Raising a lower bound a few operators at a time: 6 electrons in 5 orbitals of metaboric acid with its O1–B bond stretched to 2.80 Å

Metaboric acid (BHO₂, SMILES OB=O, with its heavy atoms numbered from the left), with its O1–B bond stretched from 1.30 to 2.80 Å. Bond lengths in Å: B–O3 1.20. We keep 6 electrons in 5 atom-centred combinations of RHF/6-31G* orbitals, and freeze the other 16. They are 1 = sp(O1), 2 = p(O1→B), 3 = sp(B→O1), 4 = p(B), 5 = p(O3).

Let a_p and b_p remove an up and a down electron from orbital p, and E_pq = a_p†a_q + b_p†b_q. Then H = Σ h_pq E_pq + ½ Σ (pq|rs) (E_pq E_rs − δ_qr E_ps) is defined by these rounded integrals, with h_pq = h_qp and (pq|rs) = (qp|rs) = (rs|pq). Any others are set to zero. That can drop small repulsion integrals, apart from their mean field, which we add to h. With that and the rounding, this H is only a model of the active space. Energies are in millihartree.
h11 = −3036, h22 = −2524, h33 = −1846, h44 = −1583, h55 = −1834, h12 = −113, h13 = −19, h14 = −6, h15 = −2, h23 = 4, h24 = 2, h25 = −1, h34 = −17, h35 = 2, h45 = −149
(11|11) = 884, (11|22) = 722, (11|33) = 238, (11|44) = 188, (11|55) = 135, (22|22) = 763, (22|33) = 250, (22|44) = 194, (22|55) = 140, (33|33) = 546, (33|44) = 456, (33|55) = 290, (44|44) = 508, (44|55) = 359, (55|55) = 830
(12|12) = 113, (23|23) = 4, (34|34) = 67, (35|35) = 3, (45|45) = 8
(11|12) = −10, (11|14) = −3, (11|15) = 3, (11|23) = −20, (11|34) = 8, (11|45) = −4, (22|12) = 23, (22|15) = 2, (22|23) = −18, (22|34) = 2, (22|45) = −4, (33|12) = 29, (33|13) = −6, (33|23) = −3, (33|45) = −8, (44|12) = 18, (44|13) = −7, (44|14) = −2, (44|23) = −7, (44|34) = 2, (44|45) = 6, (55|12) = 10, (55|13) = −5, (55|14) = −2, (55|23) = −8, (55|45) = −13
(12|13) = −6, (12|23) = 4, (14|34) = −2, (34|35) = −9

E₀ is the lowest energy of this finite-basis H for 6 electrons with total spin 0. ⟨H⟩ is linear in the moments γ_pq = ⟨E_pq⟩ and Γ(pq|rs) = ⟨E_pq E_rs⟩ − δ_qr γ_ps, the spin-free one- and two-electron reduced density matrices (RDMs). As H is real, we can take the state to be real, with γ_pq = γ_qp and Γ(pq|rs) = Γ(rs|pq) = Γ(qp|sr). Minimizing ⟨H⟩ over all values of the moments that meet a chosen set of necessary conditions is a semidefinite program, and gives a lower bound (the variational 2-RDM method, or bootstrap).

Our operators are the excitations E_pq, the triplet excitations M_pq = √6 b_p†a_q, the singlet pairs S_pq = b_q a_p + b_p a_q, the triplet pairs T_pq = √6 a_q a_p, the hole pairs S† and T†, and c_p = √2 a_p and c†. The square roots only clear fractions. Averaging a state over all directions of its spin leaves γ and Γ unchanged, so we always do so, for trial states too. Then γ and Γ determine the averages of our operators' products. Normal ordering gives
⟨E_pq†E_rs⟩ = δ_pr γ_qs + Γ(qp|rs)
⟨M_pq†M_rs⟩ = 3δ_pr γ_qs − Γ(qp|rs) − 2Γ(qs|rp)
⟨S_pq†S_rs⟩ = Γ(pr|qs) + Γ(ps|qr)
⟨T_pq†T_rs⟩ = Γ(pr|qs) − Γ(ps|qr)
For holes, add 2δ_pq w_rs + 2δ_rs w_pq − δ_ps w_rq − δ_rq w_ps to each Γ(pq|rs), where w = δ − γ.

The N-representability conditions that we impose are:
- Sum rules, two for the number of electrons and one for the total spin: Σ γ_pp = 6, Σ_r Γ(pq|rr) = 5γ_pq and Σ_r Γ(pr|rq) = −γ_pq.
- Box bounds: 0 ≤ γ_pp ≤ 2, 0 ≤ Γ(pp|qq) ≤ 4, and any other γ is within ±1 and Γ within ±2.
- ⟨A†A⟩ ≥ 0 for each single operator A above.
- The square O†O has ⟨O†O⟩ ≥ 0 for every real combination O of the operators in a chosen basis, so that their moment matrix ⟨A†B⟩ is positive semidefinite. It has a block for each type of operator, and the constant 1 counts as type E. Complete blocks give the P (S, T), Q (S†, T†) and G (E, M) conditions.

This H is small enough to diagonalize, so we do that first. To make a trial state, we take the main kets of the exact lowest state, and optimize and round their amplitudes. This trial state, which we don't normalize, gives an upper bound. In its kets, pq creates the singlet pair a_p†b_q† + a_q†b_p†, and pp creates a_p†b_p†.
ψ = 50|11 23 55⟩ + 36|11 23 45⟩ + 15|11 22 55⟩ + 11|11 22 45⟩ + 10|11 23 44⟩ + 10|11 33 55⟩ + 6|11 33 45⟩ + 4|11 22 44⟩ + 4|11 25 34⟩ − 4|13 22 55⟩ + 2|11 33 44⟩ − 2|12 33 55⟩ − 2|13 22 45⟩ − |12 33 45⟩ − |22 33 55⟩
Its energy is U ≈ −9208.592, and its correlation energy, counted from the determinant of its most occupied natural orbitals, is 140. The orbitals hold 1.99, 1.03, 0.97, 0.51 and 1.49 electrons, each rounded separately. By the gap we mean U minus the lower bound, and by a gain or loss a rise or fall of the lower bound. We also solve with complete blocks beforehand, and use that bound and E₀ to judge our progress and decide when to stop.

We start with the operators that act only within orbitals {1, 2}:
Block E: 1, E11, E12, E21, E22
Block M: M11, M12, M21, M22
Block S: S11, S12, S22
Block S†: S11†, S12†, S22†
Block T: T12
Block T†: T12†
Block c: c1, c2
Block c†: c1†, c2†
The bound is then −10203.

At each step we look for single operators or small groups that would rule out the current minimizer, and shortlist them, mainly by cheap estimates that use ψ. We try each candidate by solving again, and keep the one that raises the bound most per operator. Those that we show or work through are picked afterwards: the winner, and a sample that favours large gains and violations. Choices are made before rounding, and ties or very near ties are broken arbitrarily. Gains, losses and computed bounds follow from the rounded gaps, so a very small gain or loss shows as zero. Moments, matrix entries, weights and other diagnostics are each rounded from unrounded values, so they can disagree in the last digits, or show as zero when small. Numbers are computed in floating point unless they are called proved. Proved bounds are rounded outwards, and the windows between them come from the printed numbers, as do percentages. By the minimizer we mean the optimal moments, taken near their analytic centre if they aren't unique.

In tables, O combines the new operators, and perhaps some already in the basis, so that its square has a negative average at the minimizer.

Steps 1 to 4, showing only what we keep:
step | gap | add | O | ⟨O†O⟩ | in ψ | gain
1 | 994 | E13 | E12 − E13 | −6.0 | 0.01 | 142
2 | 852 | E23 | E23 + 0.8 E12 − 0.8 E22 | −6.1 | 1.4 | 85
3 | 767 | E33 | E12 + 0.9 E33 − 0.4 E11 | −3.6 | 0.07 | 71
4 | 696 | E34, E35, E43 | E34 − 0.8 E33 − 0.8 E35 + 0.7 E43 | −17 | 1.1 | 212

The dual solution is a certificate: it writes ⟨H⟩ as the bound plus nonnegative terms, such as weighted squares. A term's slack is its value in ψ, so the slacks add up to the gap and show where the bound, or ψ, falls short. In a tight certificate, an operator's square can therefore have a large weight only if the operator nearly annihilates ψ. A certificate's split into squares isn't unique, so squares that we quote in different places can come from different splits.

Step 5. The gap is 484. We try 50 candidates, and show 11.
(a) The minimizer has Γ(34|44) = −2 (0.00 in ψ; coefficient 4 in ⟨H⟩, counting every term with this moment), γ33 = 1.00, γ34 = −0.02, γ44 = 1.00, Γ(34|34) = −1.00, Γ(34|43) = 0 and Γ(44|44) = 0.00. For O = E44 + 0.8 E34 + 0.8 E43,
⟨O†O⟩ = [γ44 + Γ(44|44)] + 0.64[γ44 + Γ(34|43)] + 0.64[γ33 + Γ(34|43)] + 1.6Γ(34|44) + 1.6[γ34 + Γ(34|44)] + 1.28Γ(34|34) = 1.00 + 0.64 + 0.64 − 3.20 − 3.23 − 1.28 = −5.43, against 1.1 in ψ.
Adding E44 would constrain Γ(34|44), Γ(13|44) and Γ(33|44), whose box-bound terms have slack 8 + 8 + 4 = 20. It gains 80.
(b) The minimizer has Γ(34|55) = 1.97 (0.00 in ψ; coefficient 0 in ⟨H⟩), γ55 = 1.00 and Γ(55|55) = 0.00. For O = E55 − 0.8 E34 − 0.8 E43,
⟨O†O⟩ = [γ55 + Γ(55|55)] + 0.64[γ44 + Γ(34|43)] + 0.64[γ33 + Γ(34|43)] − 3.2Γ(34|55) + 1.28Γ(34|34) = 1.00 + 0.64 + 0.64 − 6.30 − 1.28 = −5.30, against 3.0 in ψ.
Adding E55 would constrain Γ(12|55) and Γ(23|55), whose box-bound terms have slack 31 + 3 = 34. It gains 80.
(c) The minimizer has Γ(33|45) = 2 (0.80 in ψ; coefficient −16 in ⟨H⟩), Γ(34|53) = −1.00 (−0.45 in ψ; coefficient −18 in ⟨H⟩), Γ(33|44) = 0 (0.50 in ψ), Γ(33|55) = 2.00 and Γ(35|53) = −0.99. For O = T34 − 0.6 T35,
⟨O†O⟩ = [Γ(33|44) − Γ(34|43)] + 0.36[Γ(33|55) − Γ(35|53)] − 1.2[Γ(33|45) − Γ(34|53)] = 0.00 + 1.08 − 3.60 = −2.52, against 0.07 in ψ.
Adding T34 and T35 would constrain Γ(33|45), whose box-bound term has slack 10. They gain 42, though neither helps alone.
Gains from other candidates: E15 → 29; E24 → 8; E32 → 65; M15 → 12; M23 → 34; M41 → 7; S33 → 8; S23† → 57.
We keep E44, which counts the electrons in p(B).

Step 6. The gap is 404. We try 50 candidates, and show 10.
Terms with most slack, taking at most one from each block: 320(1 − γ45) has 55; 42(2 − Γ(11|23)) has 45; 20(2 + Γ(44|45)) has 43.
The off-diagonal moments that lower the minimizer's energy most, relative to ψ, are γ45 = 1 (0.83 in ψ; coefficient −298 in ⟨H⟩), Γ(11|23) = 2 (0.93 in ψ; coefficient −40 in ⟨H⟩) and γ12 = 0.22 (0.06 in ψ; coefficient −226 in ⟨H⟩).
The minimizer has γ23 = 1 (0.46 in ψ; coefficient 8 in ⟨H⟩), Γ(22|23) = 0.07 (0.29 in ψ; coefficient −36 in ⟨H⟩), γ22 = 1.07, γ33 = 1.04, Γ(22|22) = 0.13, Γ(22|33) = 1.09 and Γ(23|32) = 0.67. For O = M23 − 0.6 M22,
⟨O†O⟩ = [3γ33 − 2Γ(22|33) − Γ(23|32)] + 0.36[3γ22 − 3Γ(22|22)] − 1.2[3γ23 − 3Γ(22|23)] = 0.27 + 1.02 − 3.35 = −2.06, against 0.49 in ψ.
Adding M23 would constrain Γ(11|23) and γ23, whose box-bound terms have slack 45 + 2 = 47. It gains 20.
Other candidates:
add | O | ⟨O†O⟩ | in ψ | gain
E54 | E44 + E54 | −3.7 | 1.8 | 114
M15 | M11 − M15 | −14 | <0.1 | 11
M24 | M24 − 0.8 M21 | −6.2 | 2.5 | 2
M51 | M11 − M51 | −11 | 1.6 | 10
S14 | S14 − 0.6 S11 | −3.3 | 1.9 | 6
S24 | S24 + 0.8 S12 | −2.5 | 1.0 | 0
S23† | S22† + 0.7 S23† | −1.8 | 0.48 | 52
T34, T35 | T34 − 0.7 T35 | −3.2 | 0.09 | 49
c3† | c1† + 0.8 c2† + 0.8 c3† | −0.88 | 0.58 | 19
We keep E54, which moves an electron from p(B) to p(O3).

Step 7. The gap is 290.1. We try 50 candidates, and show 14.
Slack in each block or other part of the certificate, leaving out any that rounds to zero: box bounds 195, single operators 19, E 73, S† 3.
(a) The minimizer has Γ(23|23) = −2 (0.05 in ψ; coefficient 4 in ⟨H⟩), Γ(23|33) = 0.94 (0.17 in ψ; coefficient −6 in ⟨H⟩), γ23 = 1 (0.46 in ψ; coefficient 8 in ⟨H⟩), γ22 = 1.07, γ33 = 1.02, Γ(23|32) = 0.80 and Γ(33|33) = 0.04. For O = E32 − E33 + 0.8 E23,
⟨O†O⟩ = [γ22 + Γ(23|32)] + [γ33 + Γ(33|33)] + 0.64[γ33 + Γ(23|32)] − 2[γ23 + Γ(23|33)] + 1.6Γ(23|23) − 1.6Γ(23|33) = 1.87 + 1.06 + 1.16 − 3.88 − 3.20 − 1.50 = −4.49, against 2.7 in ψ.
Adding E32 would constrain Γ(11|23), Γ(23|23), γ24, γ25 and γ23, whose box-bound terms have slack 46 + 8 + 4 + 2 + 2 = 62. It gains 68.2.
(b) The minimizer has Γ(22|23) = 0.08 (0.29 in ψ; coefficient −36 in ⟨H⟩), Γ(22|22) = 0.14 and Γ(22|33) = 1.07. For O = S22† + 0.6 S23†,
⟨O†O⟩ = [4 − 4γ22 + 2Γ(22|22)] + 0.36[2 − γ22 − γ33 + Γ(22|33) + Γ(23|32)] + 1.2[2Γ(22|23) − 2γ23] = 0.00 + 0.64 − 2.21 = −1.57, against 0.31 in ψ.
Adding S23† would constrain γ23, whose box-bound term has slack 2. It gains 48.7.
(c) The minimizer has Γ(14|34) = 2 (0.00 in ψ; coefficient −4 in ⟨H⟩), Γ(14|43) = 1.65 (0.00 in ψ; coefficient −4 in ⟨H⟩), γ11 = 1.95, γ13 = 0.32, γ44 = 0.52, Γ(14|41) = −0.51, Γ(34|34) = −0.64 and Γ(34|43) = −0.07. For O = E34 − E41 + 0.8 E43,
⟨O†O⟩ = [γ44 + Γ(34|43)] + [γ11 + Γ(14|41)] + 0.64[γ33 + Γ(34|43)] − 2Γ(14|34) + 1.6Γ(34|34) − 1.6[γ13 + Γ(14|43)] = 0.45 + 1.44 + 0.61 − 4.00 − 1.02 − 3.15 = −5.67, against 2.1 in ψ.
Adding E41 would constrain γ14, Γ(14|34) and Γ(11|14), whose box-bound terms have slack 8 + 8 + 4 = 20. It gains 23.4.
Gains from other candidates: E15 → 28.7; E25 → 0.1; E45 → 63.5; E53 → 22.2; M15 → 11.3; M23 → 25.1; M31 → 23.8; M51 → 9.5; T25† → 1.6; c4 and c5 → 36.3; c3† → 19.1.
We keep E32, which moves an electron from p(O1→B) to sp(B→O1). The new certificate has E32 in the square of E11 + 0.97 E22 + 0.32 E32 − 0.19 E44 − 2.93 + …, with weight 87, and its cross terms with E32 supply −10 of the coefficient −14 of Γ(23|44) in ⟨H⟩.

Step 8. The gap is 221.9. We try 50 candidates, and show 7.
Terms with most slack: 206(1 − γ45) has 36; the square of E34 + 0.82 E43 − 0.37 E22 + 1.33 + … with weight 28 has 21; 8.0(2 + Γ(45|45)) has 18.
Off the diagonal, the energy is lowered most by γ45 = 1 (0.83 in ψ; coefficient −298 in ⟨H⟩), Γ(34|34) = −0.70 (0.00 in ψ; coefficient 67 in ⟨H⟩) and γ12 = 0.16 (0.06 in ψ; coefficient −226 in ⟨H⟩).
The minimizer has γ14 = 1 (0.00 in ψ; coefficient −12 in ⟨H⟩), Γ(12|24) = −2 (0.00 in ψ; coefficient 0 in ⟨H⟩), γ11 = 1.97, γ44 = 0.54, Γ(11|22) = 2.09, Γ(12|21) = −1.04, Γ(14|22) = −0.02, Γ(22|44) = 0.62 and Γ(24|42) = −0.46. For O = M24 − 0.8 M21,
⟨O†O⟩ = [3γ44 − 2Γ(22|44) − Γ(24|42)] + 0.64[3γ11 − 2Γ(11|22) − Γ(12|21)] − 1.6[3γ14 − Γ(12|24) − 2Γ(14|22)] = 0.84 + 1.77 − 8.06 = −5.45, against 2.5 in ψ.
Adding M24 would constrain γ14 and Γ(12|24), whose box-bound terms have slack 8 + 8 = 16. It gains 0.0. The new minimizer satisfies this square mainly by moving Γ(14|22) from −0.02 to 1.82.
Other candidates:
add | O | ⟨O†O⟩ | in ψ | gain
E45 | E54 + 0.9 E45 − 0.6 E11 | −4.2 | 0.59 | 62.8
M15 | M11 − M15 | −14 | <0.1 | 11.4
M51 | M11 − 0.9 M51 | −9.2 | 1.3 | 9.6
S33 | S22 + S33 | −3.6 | 0.49 | 12.1
T25† | T12† − 0.9 T25† | −5.1 | 0.66 | 1.6
c4† | c1† + 0.5 c4† | −0.60 | 0.38 | 10.4
We keep E45, which moves an electron from p(O3) to p(B). The operator E45 − 1.7 E44 takes an electron from the antibonding combination of p(O3) and p(B), φ5 − 1.7φ4 (where φ_p is orbital p), which holds only 0.04 electrons. So its square averages to only 0.27 in ψ, against 1.9 for E45 alone. The new certificate has E45 in the square of E33 + 0.85 E44 − 0.4 E45 − 0.05 E54 − 3.56 + …, with weight 188, and its cross terms with E45 supply all of the coefficient 8 of Γ(45|45) in ⟨H⟩.

Step 9. The gap is 159.1. We try 50 candidates, and show 7.
Terms with most slack: the square of E34 + 0.9 E43 − 0.24 E35 − 0.17 E12 + … with weight 35 has 22; 5.2(2 + Γ(11|15)) has 10; 8.0(1 − γ14) has 8.
Off the diagonal, the energy is lowered most by Γ(34|34) = −0.72 (0.00 in ψ; coefficient 67 in ⟨H⟩), γ12 = 0.17 (0.06 in ψ; coefficient −226 in ⟨H⟩) and γ14 = 1 (0.00 in ψ; coefficient −12 in ⟨H⟩).
The minimizer has Γ(11|15) = −2 (0.00 in ψ; coefficient 6 in ⟨H⟩), γ11 = 1.97, γ15 = 0.40, γ55 = 1.43, Γ(11|11) = 1.94, Γ(11|55) = 2.81 and Γ(15|51) = −1.40. For O = M11 − M15,
⟨O†O⟩ = [3γ11 − 3Γ(11|11)] + [3γ55 − 2Γ(11|55) − Γ(15|51)] − 2[3γ15 − 3Γ(11|15)] = 0.09 + 0.07 − 14.40 = −14.24, against less than 0.1 in ψ.
Adding M15 would constrain Γ(11|15), Γ(15|22) and γ25, whose box-bound terms have slack 10 + 6 + 2 = 18. It gains 11.5.
Other candidates:
add | O | ⟨O†O⟩ | in ψ | gain
E14 | E14 − 0.6 E43 − 0.5 E11 | −4.1 | 1.2 | 44.8
E15 | E15 + 0.7 E22 − 0.7 E33 | −5.4 | 0.13 | 35.8
M31 | M11 + 0.4 M21 + 0.4 M31 | −0.50 | 0.36 | 11.4
M51 | M11 − 0.9 M51 | −9.3 | 1.3 | 9.7
S33 | S22 + S33 | −4.2 | 0.49 | 16.4
S15† | S11† + S15† | −10 | <0.1 | 11.6
We keep E14, which moves an electron from p(B) to sp(O1). Since E14 puts an electron into the nearly full sp(O1), it nearly annihilates ψ, and its square averages to only 0.0009 there. The new certificate has E14 in the square of E14 + 0.03 E22 − 0.03 E43 − 0.22 + …, with weight 69, and its cross terms with E14 supply all of the coefficient −4 of Γ(14|34) in ⟨H⟩.

Step 10. The gap is 114.3. We try 51 candidates, and show 7.
Terms with most slack: the square of E34 + 0.91 E43 − 0.25 E35 + 0.23 + … with weight 34 has 22; 5.2(2 + Γ(11|15)) has 10; 3.2(2 + Γ(15|22)) has 6.
Off the diagonal, the energy is lowered most by Γ(34|34) = −0.70 (0.00 in ψ; coefficient 67 in ⟨H⟩), γ12 = 0.20 (0.06 in ψ; coefficient −226 in ⟨H⟩), Γ(11|15) = −2 (0.00 in ψ; coefficient 6 in ⟨H⟩) and γ13 = 0.30 (0.01 in ψ; coefficient −38 in ⟨H⟩).
The minimizer has Γ(11|15) = −2 (0.00 in ψ; coefficient 6 in ⟨H⟩), γ11 = 1.95, γ15 = 0.40, γ55 = 1.43, Γ(11|11) = 1.90, Γ(11|55) = 2.79 and Γ(15|51) = −1.41. For O = S11† + S15†,
⟨O†O⟩ = [4 − 4γ11 + 2Γ(11|11)] + [2 − γ11 − γ55 + Γ(11|55) + Γ(15|51)] + 2[2Γ(11|15) − 2γ15] = 0.00 + 0.00 − 9.60 = −9.60, against less than 0.1 in ψ.
Adding S15† gains 11.6.
Other candidates:
add | O | ⟨O†O⟩ | in ψ | gain
E15 | E15 + 0.7 E22 − 0.7 E33 | −5.5 | 0.13 | 35.4
M15 | M11 − M15 | −14 | <0.1 | 11.3
M25 | M25 − 0.9 M21 | −5.9 | 4.6 | 1.3
M51 | M11 − 0.9 M51 | −9.3 | 1.3 | 10.5
S33† | S22† + S33† | −4.4 | 0.47 | 17.4
T23† | T12† − T23† | −1.4 | 0.01 | 16.7
We keep E15, which moves an electron from p(O3) to sp(O1). Since E15 puts an electron into the nearly full sp(O1), it nearly annihilates ψ, and its square averages to only 0.0049 there. The new certificate has E15 in the square of E15 + 0.13 E35 + 0.03 E11 − 0.05 + …, with weight 93, and its cross terms with E15 supply all of the coefficient 6 of Γ(11|15) in ⟨H⟩.

If a square averages to −v at the minimizer, forcing it up to zero should raise the bound by about kv²/2, where k is its stiffness. A new operator often gains more than that, since it allows other squares too. One extra solve gives the stiffness of every square: 1/k = gᵀ(∇²Φ)⁻¹g, where g is the gradient of that average with respect to the independent moments, and Φ = −μ Σ log det is the interior-point solver's barrier, summed over the blocks and scalar inequalities, at the central path's point with μ = gap/200. These estimates can be a poor guide, so we leave them out at steps where box bounds account for much of the gap.

Step 11. The gap is 78.9. We try 51 candidates, and show 8.
(a) The minimizer has Γ(24|52) = 0.30 (−0.38 in ψ; coefficient 0 in ⟨H⟩) and Γ(25|52) = −0.49 (−0.84 in ψ; coefficient 0 in ⟨H⟩). For A = T25† and B = T24†,
⟨A†A⟩ = 6 − 3γ22 − 3γ55 + Γ(22|55) − Γ(25|52) = 0.53
⟨A†B⟩ = −3γ45 + Γ(22|45) − Γ(24|52) = −1.98, ⟨B†B⟩ = 6 − 3γ22 − 3γ44 + Γ(22|44) − Γ(24|42) = 2.30
So O = A + 0.6B has ⟨O†O⟩ = −1.0, against 0.07 in ψ.
Adding T24† and T25† would give the enlarged matrix the lowest eigenvalue −0.75, whose eigenvector's square has stiffness 11, which suggests a gain of 3.1. They gain 5.5, and separately they gain 0.0 and 0.0.
(b) The minimizer has Γ(35|35) = −2 (0.00 in ψ; coefficient 3 in ⟨H⟩), γ33 = 0.96, γ55 = 1.43 and Γ(35|53) = −0.95. For O = E53 + 0.9 E35,
⟨O†O⟩ = [γ33 + Γ(35|53)] + 0.81[γ55 + Γ(35|53)] + 1.8Γ(35|35) = 0.01 + 0.39 − 3.60 = −3.20, against 1.0 in ψ.
Adding E53 would give eigenvalue −2.1 and stiffness 9.2, so we expect 20. It gains 21.2.
Gains from other candidates: M23 → 3.9; M23 and M32 → 21.1; S25 → 0.0; S33 → 14.2; S33† → 14.5; S33† and S55† → 20.5.
We keep E53, which moves an electron from sp(B→O1) to p(O3). The operator E53 + 0.6 E43 puts an electron into the bonding combination of p(O3) and p(B), φ5 + 0.6φ4, which already holds 1.96 electrons. So its square averages to only 0.029 in ψ, against 0.33 for E53 alone. The new certificate has E53 in the square of E53 + 0.82 E43 + 0.05 E35 + 0.29 + …, with weight 32, and its cross terms with E53 supply all of the coefficient 3 of Γ(35|35) in ⟨H⟩.

Step 12. The gap is 57.7. We try 52 candidates, and show 12.
Slack by part: box bounds 2, single operators 6, E 49, M 1.
Terms with most slack: the square of E12 + 0.64 E22 + 0.49 E11 − 2.74 + … with weight 25 has 18; the square of S55† with weight 46 has 3.9.
(a) The minimizer has γ23 = 0.59 (0.46 in ψ; coefficient 8 in ⟨H⟩), γ22 = 1.065 (1.034 in ψ), γ33 = 0.99, Γ(22|22) = 0.144, Γ(22|23) = 0.33, Γ(22|33) = 0.99 and Γ(23|32) = 0.84. For O = S22† + 0.3 S23†,
⟨O†O⟩ = [4 − 4γ22 + 2Γ(22|22)] + 0.09[2 − γ22 − γ33 + Γ(22|33) + Γ(23|32)] + 0.6[2Γ(22|23) − 2γ23] = 0.028 + 0.160 − 0.312 = −0.124, against 0.023 in ψ.
Adding S23† would give eigenvalue −0.16 and stiffness 370, so we expect 4.7. It gains 5.6.
(b) The minimizer has Γ(23|23) = −1.13 (0.05 in ψ; coefficient 4 in ⟨H⟩) and Γ(33|33) = 0.05. For O = S22† + S33†,
⟨O†O⟩ = [4 − 4γ22 + 2Γ(22|22)] + [4 − 4γ33 + 2Γ(33|33)] + 4Γ(23|23) = 0.03 + 0.14 − 4.52 = −4.35, against 0.47 in ψ.
Adding S33† would give eigenvalue −2.2 and stiffness 11, so we expect 27. It gains 14.6.
(c) The minimizer has Γ(12|23) = 0.09 (−0.04 in ψ; coefficient 8 in ⟨H⟩) and γ22 = 1.065 (1.034 in ψ). For A = T12† and B = T23†,
⟨A†A⟩ = 6 − 3γ11 − 3γ22 + Γ(11|22) − Γ(12|21) = 0
⟨A†B⟩ = 3γ13 + Γ(12|23) − Γ(13|22) = 0.11, ⟨B†B⟩ = 6 − 3γ22 − 3γ33 + Γ(22|33) − Γ(23|32) = 0
So O = A − B has ⟨O†O⟩ = −0.22, against 0.009 in ψ.
Adding T23† would give eigenvalue −0.11 and stiffness 380, so we expect 2.3. It gains 2.9.
Gains from other candidates: E24 → 0.0; E31 → 3.0; E42 → 0.6; M15 → 0.0; M23 and M32 → 20.4; M32 → 4.7; S33 → 13.5; S15† → 0.0; c3, c4 and c5 → 0.2.
We keep S33†, which puts a singlet pair into sp(B→O1).

Step 13. The gap is 43.1. We try 51 candidates, and show 11.
Slack by part: box bounds 1.6, single operators 6.2, E 32.9, M 0.3, S† 2.1.
Terms with most slack: the square of E34 + 0.5 E43 − 0.44 E35 − 0.54 + … with weight 73 has 11; the square of S55† with weight 49 has 4.1.
(a) The minimizer has Γ(34|34) = −0.20 (0.00 in ψ; coefficient 67 in ⟨H⟩) and Γ(45|45) = 0.02 (0.20 in ψ; coefficient 8 in ⟨H⟩). For A = S33, B = S44, C = S45 and D = S55,
⟨A†A⟩ = 2Γ(33|33) = 0.15
⟨A†B⟩ = 2Γ(34|34) = −0.39, ⟨B†B⟩ = 2Γ(44|44) = 0
⟨A†C⟩ = 2Γ(34|35) = 0.24, ⟨B†C⟩ = 2Γ(44|45) = 0.34, ⟨C†C⟩ = Γ(44|55) + Γ(45|54) = 1.08
⟨A†D⟩ = 2Γ(35|35) = −0.34, ⟨B†D⟩ = 2Γ(45|45) = 0.04, ⟨C†D⟩ = 2Γ(45|55) = 1.28, ⟨D†D⟩ = 2Γ(55|55) = 1.60
So O = A + B − 0.8C + 0.6D has ⟨O†O⟩ = −1.9, against 0.21 in ψ.
Adding S33, S44, S45 and S55 would give eigenvalue −0.63 and stiffness 2.4, so we expect 0.5. They gain 14.2.
(b) The minimizer has Γ(12|51) = −0.30 (0.00 in ψ; coefficient 0 in ⟨H⟩) and Γ(11|12) = 0.14 (0.06 in ψ; coefficient −20 in ⟨H⟩). For A = M11, B = M21 and C = M25,
⟨A†A⟩ = 3γ11 − 3Γ(11|11) = 0.070
⟨A†B⟩ = −3Γ(11|12) = −0.410, ⟨B†B⟩ = 3γ11 − 2Γ(11|22) − Γ(12|21) = 2.80
⟨A†C⟩ = −Γ(11|25) − 2Γ(12|51) = 0.232, ⟨B†C⟩ = 3γ15 − Γ(12|25) − 2Γ(15|22) = −0.05, ⟨C†C⟩ = 3γ55 − 2Γ(22|55) − Γ(25|52) = 2.01
So O = A + 0.14B − 0.1C has ⟨O†O⟩ = −0.015, against 0.048 in ψ.
Adding M25 would give eigenvalue −0.015 and stiffness 3.0, so we expect less than 0.1. It gains 0.0.
Gains from other candidates: E24 and E25 → 6.8; E31 → 3.4; M15 → 0.0; M32 → 3.4; M33 → 2.3; M54 → 0.0; S23† → 3.3; T14† → 0.0; T23† → 1.8.
We keep S33, S44, S45 and S55. The operator S55 − 1.7 S45 takes an electron from the antibonding combination of p(O3) and p(B), φ5 − 1.7φ4, which holds only 0.04 electrons. So its square averages to only 0.052 in ψ, against 2.0 for S55 alone. The new certificate has S55 in the square of S44 − 0.92 S45 + 0.53 S55 + 0.4 S33, with weight 19.

Step 14. The gap is 28.91. We try 50 candidates, and show 6.
Terms with most slack: the square of E33 + 0.89 E11 + 0.86 E22 − 4.03 + … with weight 272 has 7; the square of S55† with weight 47 has 3.9; the square of S22† + 0.81 S11† + 0.44 S33† − 0.09 S12† with weight 11 has 1.9.
Off the diagonal, the energy is lowered most by γ12 = 0.14 (0.06 in ψ; coefficient −226 in ⟨H⟩), Γ(34|43) = −0.40 (−0.32 in ψ; coefficient 67 in ⟨H⟩) and Γ(11|23) = 1.05 (0.93 in ψ; coefficient −40 in ⟨H⟩).
add | lowest eigenvector of the enlarged matrix | eigenvalue −v | eigenvector's square in ψ | k | kv²/2 | gain
E25 | 0.6 E25 − 0.4 E22 − 0.4 E44 + 0.3 E45 + … | −0.82 | 0.38 | 0.13 | 0.04 | 0.00
E31 | 0.5 E12 − 0.4 E11 + 0.4 E22 − 0.3 E31 + … | −0.11 | 0.12 | 130 | 0.79 | 3.36
M15 | 0.7 M12 − 0.7 M15 + 0.08 M22 + … | −0.86 | 0.011 | 0.031 | 0.01 | 0.00
M32 | 0.7 M12 + 0.6 M32 + 0.3 M22 + 0.03 M11 + … | −0.27 | 0.014 | 81 | 3.0 | 3.63
S23† | 0.6 S33† + 0.5 S22† + 0.4 S23† − 0.4 S11† + … | −0.45 | 0.028 | 33 | 3.3 | 4.16
T13†, T23† | 0.7 T23† + 0.7 T13† − 0.2 T12† | −0.38 | 0.005 | 36 | 2.6 | 3.75
We keep S23†, which puts a singlet pair into p(O1→B) and sp(B→O1). To see why S22† and S23† go together, note that S22†|11 33 55⟩ = −S23†|11 23 55⟩. These kets have amplitudes 10 and 50 in ψ, so they cancel in S22† + 0.2 S23†. Its square averages to 0.00048 in ψ, against 0.066 for S22† alone. The new certificate has S23† in the square of S22† − 0.8 S11† + 0.31 S23† − 0.28 S12† + …, with weight 13.

Step 15. The gap is 24.75. We try 51 candidates, and show 8.
(a) The minimizer has Γ(13|22) = 0.08 (−0.01 in ψ; coefficient 0 in ⟨H⟩) and Γ(12|22) = 0.12 (0.06 in ψ; coefficient 46 in ⟨H⟩). For A = M12, B = M32 and C = M22,
⟨A†A⟩ = 3γ22 − 2Γ(11|22) − Γ(12|21) = 0.06
⟨A†B⟩ = −Γ(12|23) − 2Γ(13|22) = −0.14, ⟨B†B⟩ = 3γ22 − 2Γ(22|33) − Γ(23|32) = 0.31
⟨A†C⟩ = −3Γ(12|22) = −0.37, ⟨B†C⟩ = −3Γ(22|23) = −0.89, ⟨C†C⟩ = 3γ22 − 3Γ(22|22) = 2.74
So O = A + B + 0.4C has ⟨O†O⟩ = −0.48, against 0.027 in ψ.
Adding M32 would give eigenvalue −0.22 and stiffness 110, so we expect 2.7. It gains 3.82.
(b) The minimizer has Γ(25|44) = 0.92 (0.00 in ψ; coefficient 0 in ⟨H⟩), γ22 = 1.05, γ44 = 0.53, Γ(25|52) = −0.83 and Γ(44|44) = 0.05. For O = E52 − 0.8 E44,
⟨O†O⟩ = [γ22 + Γ(25|52)] + 0.64[γ44 + Γ(44|44)] − 1.6Γ(25|44) = 0.22 + 0.37 − 1.47 = −0.88, against 0.55 in ψ.
Adding E52 would give eigenvalue −1.1 and stiffness 0.13, so we expect 0.08. It gains 0.10. The new minimizer satisfies this square mainly by moving Γ(25|44) from 0.92 to 0.23.
Gains from other candidates: E31 → 2.02; M15 → 0.00; S55† → 0.10; T23† → 1.71; T24† and T25† → 0.29; c4† and c5† → 0.26.
We keep M32, which moves an electron from p(O1→B) to sp(B→O1) and flips its spin. Note that M32|11 22 45⟩ = −M22|11 23 45⟩. These kets have amplitudes 11 and 36 in ψ, so they cancel in M32 + 0.31 M22. Its square averages to 0.029 in ψ, against 0.30 for M32 alone. The new certificate has M32 in the square of M12 + 0.46 M32 + 0.29 M11 + 0.24 M22 + …, with weight 38, and its cross terms with M32 supply −10 of the coefficient −40 of Γ(11|23) in ⟨H⟩.

Step 16. The gap is 20.93. We try 50 candidates, and show 5.
Slack by part: single operators 4.5, E 15.3, M 0.2, S 0.6, S† 0.3.
Terms with most slack: the square of E33 + 0.91 E11 + 0.77 E22 − 3.95 + … with weight 289 has 7; the square of S55† with weight 46 has 3.8.
Off the diagonal, the energy is lowered most by γ12 = 0.088 (0.058 in ψ; coefficient −226 in ⟨H⟩), Γ(34|43) = −0.41 (−0.32 in ψ; coefficient 67 in ⟨H⟩) and Γ(34|34) = −0.029 (0.000 in ψ; coefficient 67 in ⟨H⟩).
Gains from some candidates: E24 → 0.00; E41 → 0.67; M15 → 0.00; T24† and T25† → 0.82; c3† and c4† → 0.21.
A larger group can help where its members can't. So when progress is slow, we may also add many of a block's operators at once, and repeatedly drop those that the certificate needs least. Of the groups along the way that are small enough for one step (never over 14) and keep over 15% of the gain that the pruning starts with, we take the one that gains most per operator. Blocks that are hardly violated or lack fewer than four operators are left out. A dash means that the operators added gain too little to be worth pruning, or that pruning left no such group.
block | lowest eigenvalue if complete | missing operators | gain from all | group left by pruning | its gain | per operator
E | −1.9 | 8 | 7.17 | E24, E25, E55 | 5.65 | 1.88
M | −2.1 | 20 | 15.66 | M44, M45, M54 | 8.86 | 2.95
S | −1.4 | 8 | 8.76 | S24, S25, S34, S35 | 6.95 | 1.74
S† | −0.80 | 10 | 12.61 | S45†, S55† | 10.47 | 5.24
T | −1.5 | 9 | 1.34 | – | – | –
T† | −1.0 | 9 | 3.42 | T24†, T25† | 0.82 | 0.41
We keep S45† and S55†.

Step 17. The gap is 10.46. We try 50 candidates, and show 15.
(a) The minimizer has Γ(11|23) = 0.940 (0.929 in ψ; coefficient −40 in ⟨H⟩) and Γ(11|33) = 1.919 (1.937 in ψ). For A = S12† and B = S13†,
⟨A†A⟩ = 2 − γ11 − γ22 + Γ(11|22) + Γ(12|21) = 0.003
⟨A†B⟩ = −γ23 + Γ(11|23) + Γ(12|31) = 0.0117, ⟨B†B⟩ = 2 − γ11 − γ33 + Γ(11|33) + Γ(13|31) = 0.012
So O = A − 0.7B has ⟨O†O⟩ = −0.0075, against 0.00036 in ψ.
Adding S13† would give eigenvalue −0.0082 and stiffness 480, so we expect 0.02. It gains 0.04.
(b) The minimizer has Γ(25|44) = 0.79 (0.00 in ψ; coefficient 0 in ⟨H⟩), γ22 = 1.04, γ44 = 0.53, Γ(25|52) = −0.89 and Γ(44|44) = 0.04. For O = E52 − 0.8 E44,
⟨O†O⟩ = [γ22 + Γ(25|52)] + 0.64[γ44 + Γ(44|44)] − 1.6Γ(25|44) = 0.15 + 0.36 − 1.26 = −0.75, against 0.55 in ψ.
Adding E52 would give eigenvalue −1.0 and stiffness 0.061, so we expect 0.03. It gains 0.27.
(c) The minimizer has γ14 = 0.13 (0.00 in ψ; coefficient −12 in ⟨H⟩) and Γ(11|44) = 1.057 (1.026 in ψ). For A = E44, B = E54, C = E11 and D = E41,
⟨A†A⟩ = γ44 + Γ(44|44) = 0.575
⟨A†B⟩ = Γ(44|45) = 0.1286, ⟨B†B⟩ = γ44 + Γ(45|54) = 1.017
⟨A†C⟩ = Γ(11|44) = 1.0566, ⟨B†C⟩ = Γ(11|45) = 1.6352, ⟨C†C⟩ = γ11 + Γ(11|11) = 3.962
⟨A†D⟩ = γ14 + Γ(14|44) = 0.201, ⟨B†D⟩ = Γ(14|54) = 0.108, ⟨C†D⟩ = Γ(11|14) = 0.130, ⟨D†D⟩ = γ11 + Γ(14|41) = 1.47
So O = A + 0.9B − 0.63C − 0.15D has ⟨O†O⟩ = −0.015, against 0.047 in ψ.
Adding E41 would give eigenvalue −0.015 and stiffness 370, so we expect 0.04. It gains 0.98.
Gains from other candidates: E24, E25 and E52 → 2.61; E25 → 0.00; M15 → 0.00; M33 → 0.31; S13 → 0.06; S15 → 0.45; S24 → 0.00; S15† → 0.13; S25† → 0.11; T23† → 0.03; c4 and c5 → 0.58; c3† and c4† → 0.26.
We keep E41, which moves an electron from sp(O1) to p(B).

Step 18. The gap is 9.48. We try 50 candidates, and show 6.
Slack by part: single operators 0.7, E 7.7, M 0.2, S 0.4, S† 0.5.
Terms with most slack: the square of E34 − 0.41 E35 + 0.36 E53 − 1.05 + … with weight 83 has 2.9.
Off the diagonal, the energy is lowered most by γ12 = 0.078 (0.058 in ψ; coefficient −226 in ⟨H⟩), Γ(34|43) = −0.38 (−0.32 in ψ; coefficient 67 in ⟨H⟩) and Γ(23|44) = 0.38 (0.24 in ψ; coefficient −14 in ⟨H⟩).
add | eigenvector | −v | in ψ | k | kv²/2 | gain
E51 | 0.8 E51 + 0.4 E21 + 0.4 E41 − 0.2 E44 + … | −0.16 | 0.18 | 0.73 | 0.01 | 0.34
E52 | 0.7 E52 − 0.4 E44 − 0.3 E33 + 0.3 E54 + … | −1.0 | 0.23 | 0.057 | 0.03 | 0.33
M33 | 0.6 M33 + 0.5 M12 + 0.5 M22 − 0.4 M32 + … | −0.043 | 0.012 | 77 | 0.07 | 0.17
M43 | 0.8 M12 + 0.5 M32 + 0.2 M22 + 0.1 M43 + … | −0.019 | 0.027 | 270 | 0.05 | 0.31
S15† | 0.7 S15† + 0.7 S12† + 0.1 S55† + 0.04 S45† + … | −0.48 | 0.001 | 0.049 | 0.01 | 0.20
c4, c5 | 0.7 c4 − 0.5 c5 + 0.4 c2 − 0.06 c1 | −0.18 | 0.22 | 17 | 0.28 | 0.40
We keep E51, which moves an electron from sp(O1) to p(O3). The operator E51 + 0.6 E41 puts an electron into the bonding combination of p(O3) and p(B), φ5 + 0.6φ4, which already holds 1.96 electrons. So its square averages to only 0.056 in ψ, against 0.51 for E51 alone. The new certificate has E51 in the square of E22 + 0.87 E33 − 0.25 E51 − 3.04 + …, with weight 16.

Step 19. The gap is 9.14. We try 51 candidates, and show 7.
add | eigenvector | −v | in ψ | k | kv²/2 | gain
E24, E25 | 0.5 E24 − 0.5 E25 + 0.4 E22 + 0.3 E44 + … | −0.74 | 0.13 | 0.057 | 0.02 | 1.66
E25 | 0.5 E25 − 0.5 E22 − 0.4 E44 + 0.3 E54 + … | −0.32 | 0.28 | 0.047 | <0.01 | 0.00
E52 | 0.7 E52 − 0.3 E44 + 0.3 E54 − 0.3 E33 + … | −0.51 | 0.19 | 0.046 | 0.01 | 0.02
M15 | 0.7 M12 − 0.7 M15 + 0.05 M22 + … | −0.51 | 0.008 | 0.0085 | <0.01 | 0.00
M33 | 0.6 M33 + 0.5 M22 + 0.5 M12 − 0.4 M32 + … | −0.037 | 0.013 | 92 | 0.06 | 0.18
M35 | 0.9 M32 + 0.3 M22 + 0.2 M11 − 0.2 M35 + … | −0.059 | 0.10 | 0.068 | <0.01 | 0.00
c4, c5 | 0.8 c4 − 0.5 c5 + 0.4 c2 − 0.05 c1 | −0.12 | 0.17 | 29 | 0.21 | 0.27
We keep E24 and E25. The operator E25 − 1.7 E24 takes an electron from the antibonding combination of p(O3) and p(B), φ5 − 1.7φ4, which holds only 0.04 electrons. So its square averages to only 0.086 in ψ, against 0.65 for E25 alone. The new certificate has E25 in the square of E24 − 0.87 E25 − 0.48 E15 − 0.015 E23 + …, with weight 23, and its cross terms with E25 supply 0.62 of the coefficient 4 of γ35 in ⟨H⟩.

With 26 operators added, the bound is −9216.07 and the gap is 7.48. We stop here to keep the program small.

To judge what completing one block would gain, we can add up kv²/2 over the negative eigenvectors that it would have at the last minimizer:
block | lowest eigenvalue | Σ kv²/2 | gain
E | −0.12 | 0.03 | 0.47
M | −0.69 | 0.68 | 3.12
S | −0.34 | 2.6 | 1.74
S† | −0.40 | 0.11 | 1.59
T | −0.23 | 0.19 | 0.56
T† | −0.25 | 0.08 | 0.90
Completing every block, which gives all of P, Q and G, would leave a gap of 3.05. Adding the T1 and T2 conditions as well, ⟨O†O + OO†⟩ ≥ 0 for every cubic O, would leave 1.082.

Every eigenstate is also stationary, with ⟨[H, E_pq]⟩ = 0, which is linear in the same moments.
This is what the most violated of these conditions would have gained at step 6, where the gap was 404 and our choice gained 114:
condition | value at the minimizer | gain
⟨[H, E13]⟩ = 0 | −512 | 17
⟨[H, E14]⟩ = 0 | −905 | 0
⟨[H, E15]⟩ = 0 | −4858 | 4
⟨[H, E24]⟩ = 0 | 844 | 0
⟨[H, E45]⟩ = 0 | −793 | 31
Imposing them for all p and q gains 55 at that step, 0.07 with the final basis, and 0.00 with complete blocks.

A cheaper search takes the candidate with the highest score per operator at each step, without trying the others. Let −v be the lowest eigenvalue that the candidate's block would have at the minimizer, and s the average in ψ of that eigenvector's square. To offset the factors √6, we divide the violations in blocks M, T and T† by 3 before comparing them. From the same start, each score picks up to 13 operators, and stops sooner if it finds no candidate that fits. These are its picks, and the gap after each:
By the violation v: S13† → 934; S23† → 842; S33† → 807; S14† → 788; S15† → 777; S44† → 661; S45† → 534; S55† → 512; S35† → 495; S34† → 422; S24† → 394; S25† → 335; E55 → 303.
By the relative violation v/(v + s): T13† → 958; S15† → 946; S14† → 940; T15† → 940; T14† → 926; T23† → 922; S13† → 848; T45† → 848; S55† → 848; S25† → 823; S33† → 807; S35† → 795; S23† → 682.
By their product v²/(v + s): S13† → 934; S23† → 842; S33† → 807; S14† → 788; S15† → 777; S55† → 771; S44† → 639; S45† → 512; S35† → 495; S34† → 422; S24† → 394; S25† → 335; E13 → 320.
The search above left 57.7 after 13 operators.

The sum-of-squares certificate for the conditions that we chose, rounded to rational numbers and verified in exact arithmetic, proves E₀ ≥ −9216.07. These are some of its main squares:
weight | operator | slack
357 | E22 + 0.7 E11 + 0.24 E33 − 2.9 + … | 0.5
159 | E44 + 0.71 E33 + 0.62 E54 − 2.22 + … | 0.5
119 | S55† + 0.27 S45† + … | 0.2
89 | E34 − 0.4 E35 + 0.25 E53 + 0.22 E43 + … | 2.4
27 | S45 − 0.65 S44 − 0.58 S55 − 0.4 S33 + … | 0.4
10 | M12 + 0.71 M32 + 0.51 M11 + 0.32 M22 + … | 0.1

With the trial state, we have proved −9216.07 ≤ E₀ ≤ −9208.59, a window of 7.48, or 5.3% of ψ's correlation energy. Our earlier diagonalization gave E₀ ≈ −9209.67, so the lower bound is off by 6.40 and the upper by 1.08.